Effective mass along ∇x from the ground state's density, in a hexagonal lattice with space group P6₃cm

In the infinite continuum, H = −∇² + (∇²√ρ)/√ρ has ground state √ρ, where

ρ = 1 + 0.2 C₁ − 0.15 C₂
C₁ = [cos x + cos y + cos(x − y)] sin 2z
C₂ = [sin(2x − y) − sin(x − 2y) − sin(x + y)] sin z

The coordinates are the phases of the reciprocal basis vectors, in which ∇² = ∂x² + ∂x∂y + ∂y² + 0.5∂z². For small k along ∇x the lowest band is φ|k|². Bound φ = m/m*, which is also a mean-field condensate's superfluid fraction at this density.

Bounds are rounded outwards (lower ones down, upper ones up). Percentages come from the printed numbers.

For periodic u, the state √ρ exp(iκ(x + u)) has energy κ²J, where J = ⟨ρ|∇(x + u)|²⟩ is a mean over the cell. The best u is exact to order κ², so φ = min J. Subdividing the cell proves 0.39 ≤ ρ ≤ 1.61, so φ ≥ 0.39. By Cauchy–Schwarz, any conserved current also gives a lower bound. A uniform one gives φ ≥ 1/⟨1/ρ⟩ ≥ 0.94. At fixed x, ρ averages to 1, so no u(x) improves on φ ≤ 1.

Any u has a residual r = ∇·ρ∇(x + u), and correcting it would lower J by exactly ⟨r (−∇·ρ∇)⁻¹ r⟩. Replacing ρ there by its extremes puts the minimum between J − R/0.39 and J − R/1.61, where R = ⟨r (−∇²)⁻¹ r⟩. These 30 waves are needed, with −∇²f = tf:

wave | t | mean square
f₁ = sin x sin 2z | 3 | 1/4
f₂ = sin y sin 2z + sin(x − y) sin 2z | 3 | 1/2
f₃ = cos(2x − y) sin z − cos(x + y) sin z | 3.5 | 1/2
f₄ = sin x | 1 | 1/2
f₅ = sin y + sin(x − y) | 1 | 1
f₆ = cos y cos z − cos(x − y) cos z | 1.5 | 1/2
f₇ = sin(2x − y) + sin(x + y) | 3 | 1
f₈ = sin 2x | 4 | 1/2
f₉ = sin 2y + sin(2x − 2y) | 4 | 1
f₁₀ = cos 2y cos z − cos(2x − 2y) cos z | 4.5 | 1/2
f₁₁ = sin(2x − y) cos 2z + sin(x + y) cos 2z | 5 | 1/2
f₁₂ = cos y cos 3z − cos(x − y) cos 3z | 5.5 | 1/2
f₁₃ = cos(3x − y) cos z − cos(2x + y) cos z | 7.5 | 1/2
f₁₄ = cos(3x − 2y) cos z − cos(x + 2y) cos z | 7.5 | 1/2
f₁₅ = cos(2x − 3y) cos z − cos(x − 3y) cos z | 7.5 | 1/2
f₁₆ = cos 2y cos 3z − cos(2x − 2y) cos 3z | 8.5 | 1/2
f₁₇ = sin 3x | 9 | 1/2
f₁₈ = sin 3y + sin(3x − 3y) | 9 | 1
f₁₉ = sin x cos 4z | 9 | 1/4
f₂₀ = sin y cos 4z + sin(x − y) cos 4z | 9 | 1/2
f₂₁ = sin 3x cos 2z | 11 | 1/4
f₂₂ = sin 3y cos 2z + sin(3x − 3y) cos 2z | 11 | 1/2
f₂₃ = sin(2x − y) cos 4z + sin(x + y) cos 4z | 11 | 1/2
f₂₄ = cos(3x − y) cos 3z − cos(2x + y) cos 3z | 11.5 | 1/2
f₂₅ = cos(3x − 2y) cos 3z − cos(x + 2y) cos 3z | 11.5 | 1/2
f₂₆ = cos(2x − 3y) cos 3z − cos(x − 3y) cos 3z | 11.5 | 1/2
f₂₇ = sin(4x − 2y) + sin(2x + 2y) | 12 | 1
f₂₈ = sin 2x cos 4z | 12 | 1/4
f₂₉ = sin 2y cos 4z + sin(2x − 2y) cos 4z | 12 | 1/2
f₃₀ = sin(4x − 2y) cos 2z + sin(2x + 2y) cos 2z | 14 | 1/2

∇x·∇C₁ = −f₁ − 0.5 f₂ and ∇x·∇C₂ = 1.5 f₃. So u = 0 has r = −0.2 f₁ − 0.1 f₂ − 0.225 f₃ and R = 0.2²×(1/4)/3 + 0.1²×(1/2)/3 + 0.225²×(1/2)/3.5 ≈ 0.01223, giving 0.968 ≤ φ ≤ 0.993. Next vary u in f₁, f₂ and f₃.

−∇·(C₁∇f₁) = (1/8) f₅ + (3/8) f₇ + (1/2) f₈ − (9/8) f₂₀ − (11/8) f₂₃ − (3/2) f₂₈
−∇·(C₂∇f₁) = −(1/8) f₆ − (1/2) f₁₀ + (5/8) f₁₂ − (7/8) f₁₃ + f₁₆ + (11/8) f₂₄
−∇·(C₁∇f₂) = (1/4) f₄ − (1/8) f₅ + (3/8) f₇ + (1/2) f₉ − (9/4) f₁₉ + (9/8) f₂₀ − (11/8) f₂₃ − (3/2) f₂₉
−∇·(C₂∇f₂) = −(1/8) f₆ − (1/2) f₁₀ + (5/8) f₁₂ − (7/8) f₁₄ + (7/8) f₁₅ + f₁₆ + (11/8) f₂₅ − (11/8) f₂₆
−∇·(C₁∇f₃) = −(1/4) f₆ − (5/8) f₁₀ + (3/4) f₁₂ + f₁₃ + f₁₄ + (9/8) f₁₆ − (3/2) f₂₄ − (3/2) f₂₅
−∇·(C₂∇f₃) = (3/8) f₇ − (5/8) f₁₁ − (9/4) f₁₇ − (9/8) f₁₈ + (11/4) f₂₁ + (11/8) f₂₂ + (3/2) f₂₇ − (7/4) f₃₀

With coefficients c₁, c₂ and c₃, J = 1 + 0.1 c₁ + 0.1 c₂ + 0.225 c₃ + 0.75 c₁² + 1.5 c₂² + 1.75 c₃². Near its minimum, u = −0.067 f₁ − 0.033 f₂ − 0.064 f₃ has J ≈ 0.987768 and
r = 0.001 f₁ − 0.001 f₂ − 0.001 f₃ + 0.00165 f₄ + 0.00085 f₅ − 0.001325 f₆ + 0.0039 f₇ + 0.0067 f₈ + 0.0033 f₉ − 0.0005 f₁₀ + 0.006 f₁₁ + 0.000225 f₁₂ + 0.02159375 f₁₃ + 0.01713125 f₁₄ − 0.00433125 f₁₅ − 0.0006 f₁₆ + 0.0216 f₁₇ + 0.0108 f₁₈ − 0.01485 f₁₉ − 0.00765 f₂₀ − 0.0264 f₂₁ − 0.0132 f₂₂ − 0.0275 f₂₃ − 0.03301875 f₂₄ − 0.02600625 f₂₅ + 0.00680625 f₂₆ − 0.0144 f₂₇ − 0.0201 f₂₈ − 0.0099 f₂₉ + 0.0168 f₃₀.
Then R ≈ 0.000297 (its largest parts being 16% from f₂₄, 12% from f₂₃ and 10% from f₁₃), so 0.98700 ≤ φ ≤ 0.98759. The best u has the symmetry of ∇x·∇ρ, and all such waves up to a cutoff give:

symmetrized waves in u | J ≤ | φ ≥ | φ ≤ | width/(1 − φ) | time
11 with t ≤ 3.5 | 0.98777 | 0.98701 | 0.98758 | 4.5% | 0.9 ms
26 with t ≤ 7 | 0.98775 | 0.98702 | 0.98758 | 4.5% | 1 ms
62 with t ≤ 11.5 | 0.987502 | 0.987370 | 0.987470 | 0.80% | 1 ms
139 with t ≤ 19.5 | 0.987454 | 0.987437 | 0.987450 | 0.10% | 2 ms
313 with t ≤ 33 | 0.98744698 | 0.98744620 | 0.98744679 | 0.0047% | 6 ms

So 1.01271279 ≤ m*/m ≤ 1.01271341. Second order in ρ − 1 gives 1 − 0.01223, which is provably too high, by about 2.6% of 1 − φ. Along ∇z, φ lies in [0.9767, 0.9768], so that direction is heavier.

Changing the modulation gives:

ρ | second order | certified φ
1 + 0.1 C₁ − 0.075 C₂ | 0.9969 | [0.9969, 0.9970]
1 − 0.15 C₂ | 0.9928 | [0.9926, 0.9927]
1 + 0.2 C₁ | 0.9950 | [0.9949, 0.9950]